Hydrogen in a hard sphere with a tetrahedral field and a magnetic field

In atomic units and without spin, H = ½(p + A)² − 1/r + 0.1(x²z − y²z), with A = 0.2(−y, x, 0), in the continuum ball r < 3, with ψ = 0 at its wall. Enclose E, the lowest level with L_z ≡ 1 mod 2. Levels are counted within that sector.

Bounds are rounded outwards (lower ones and floors down, upper ones up). Gaps come from the printed numbers.

Split off U = 0.1(x²z − y²z) + 0.02(x² + y²), which is at least −1.0395 in the ball. The rest, including 0.2L_z, separates, and local energies bound its first levels:
level | orbital (m) | at least | with U = −1.0395
1 | 2p (−1) | 0.281 | −0.759
2 | 2p (1) | 0.681 | −0.359
3 | 3d (−1) | 1.092 | 0.052
4 | 3d (1) | 1.492 | 0.452
5 | 4f (−3) | 1.603 | 0.563
6 | 4f (−1) | 2.003 | 0.963

Try f = r(3 − r)Y(1, −1), where Y(ℓ, m) are normalized spherical harmonics with Condon–Shortley signs.
  (x²z − y²z)Y(1, −1) = r³[−(2√5/35)Y(2, 1) + (√30/105)Y(4, 1) + (√210/105)Y(4, −3)], and ⟨r³⟩ = 63/8.
  (x² + y²)Y(1, −1) = r²[(4/5)Y(1, −1) − (2√14/35)Y(3, −1)], and ⟨r²⟩ = 15/4.
With ⟨½p²⟩ = 7/6 and ⟨1/r⟩ = 7/12, E ≤ 7/6 − 7/12 − 0.2 + 0.06 ≤ 0.444, and the variance is 0.5458. Temple's bound E ≥ ⟨H⟩ − variance/(ρ − ⟨H⟩) needs a floor ρ under level 2 but above ⟨H⟩, and −0.359 is too low.

To raise it, replace U by sU − 1.0395(1 − s), so that every level rises with s. A floor ρ for one level then stays valid at larger s. There, each negative root of (H − ρ)v = μ(H − ρ)²v in a basis gives a floor ρ + 1/μ for one of the levels below (Lehmann). With 504 polynomials, and each s chosen beforehand from their Ritz values:
s | floor used | new floors, from level 1 | seconds, given the matrices
0.3 | 0.963 for level 6 | −0.433, −0.034, 0.377, 0.776, 0.899 | 0.09
0.35 | 0.899 for level 5 | −0.379, 0.019, 0.431, 0.829 | 0.08
0.65 | 0.829 for level 4 | −0.056, 0.339, 0.753 | 0.08
1 | 0.753 for level 3 | 0.318, 0.707 | 0.08
With ρ = 0.707 as the floor for level 2, the single function f gives about 0.4433 − 0.5458/0.2637, so E ≥ −1.7. Four orthogonal functions, each normalized, do better:
function | row of H | row of H² | coefficient
r(3 − r)Y(1, −1) | 0.4433, 0.5228, −0.1134, 0.1304 | 0.74235, 2.97765, −0.34479, 0.59502 | 50
r(3 − r)(r − 15/8)Y(1, −1) | 0.5228, 2.7403, −0.0878, 0.1298 | 2.97765, 14.71152, −0.63401, 1.19110 | −10
r²(3 − r)Y(2, 1) | −0.1134, −0.0878, 1.7524, 0 | −0.34479, −0.63401, 4.92648, −0.04303 | 2
r⁴(3 − r)Y(4, −3) | 0.1304, 0.1298, 0, 3.3823 | 0.59502, 1.19110, −0.04303, 22.52628 | −1
That mixture has ⟨H⟩ ≈ 840.2599/2605 ≈ 0.3226, ⟨H²⟩ ≈ 312.50372/2605 ≈ 0.11996 and variance 0.0159, so 0.281 ≤ E ≤ 0.323.

Lehmann's lower bound is Temple's for the best mixture. Here it and Ritz's upper bound use polynomials in r, x, y and z that vanish at the wall, and Δ ≈ 0.389 is the distance to level 2.
degree | functions | Lehmann from 0.707 | Ritz | gap/Δ | seconds, given the matrices
2 | 2 | −1.7 | 0.5 | 5.7 | 0.003
3 | 6 | 0.275 | 0.324 | 0.13 | 0.003
4 | 14 | 0.286 | 0.324 | 0.098 | 0.004
5 | 26 | 0.301 | 0.320 | 0.049 | 0.005
6 | 44 | 0.31778 | 0.31835 | 0.0015 | 0.005
8 | 100 | 0.318238 | 0.318325 | 2.2e-4 | 0.01
10 | 190 | 0.31832201 | 0.31832231 | 7.7e-7 | 0.03
The first floor, −0.359, is below E itself.

The best function has ⟨x²z − y²z⟩ ≈ −0.226 (f has 0) and ⟨x² + y²⟩ ≈ 2.40 (f has 3.00), and its largest weights are 0.9928 on Y(1, −1), 0.0051 on Y(2, 1), 0.0018 on Y(4, −3), 1.5e-4 on Y(3, −1) and 1.3e-4 on Y(4, 1) (uncertified).

Scaling the applied fields:
factor | steps in s | level 2's floor before | after | lower | upper
0.1 | 1 | 0.397 | 0.501 | 0.46160 | 0.46161
0.3 | 1 | 0.229 | 0.544 | 0.42448 | 0.42449
0.7 | 3 | −0.107 | 0.636 | 0.35924 | 0.35925
1 | 4 | −0.359 | 0.707 | 0.31832 | 0.31833
1.3 | 6 | −0.611 | 0.773 | 0.28416 | 0.28417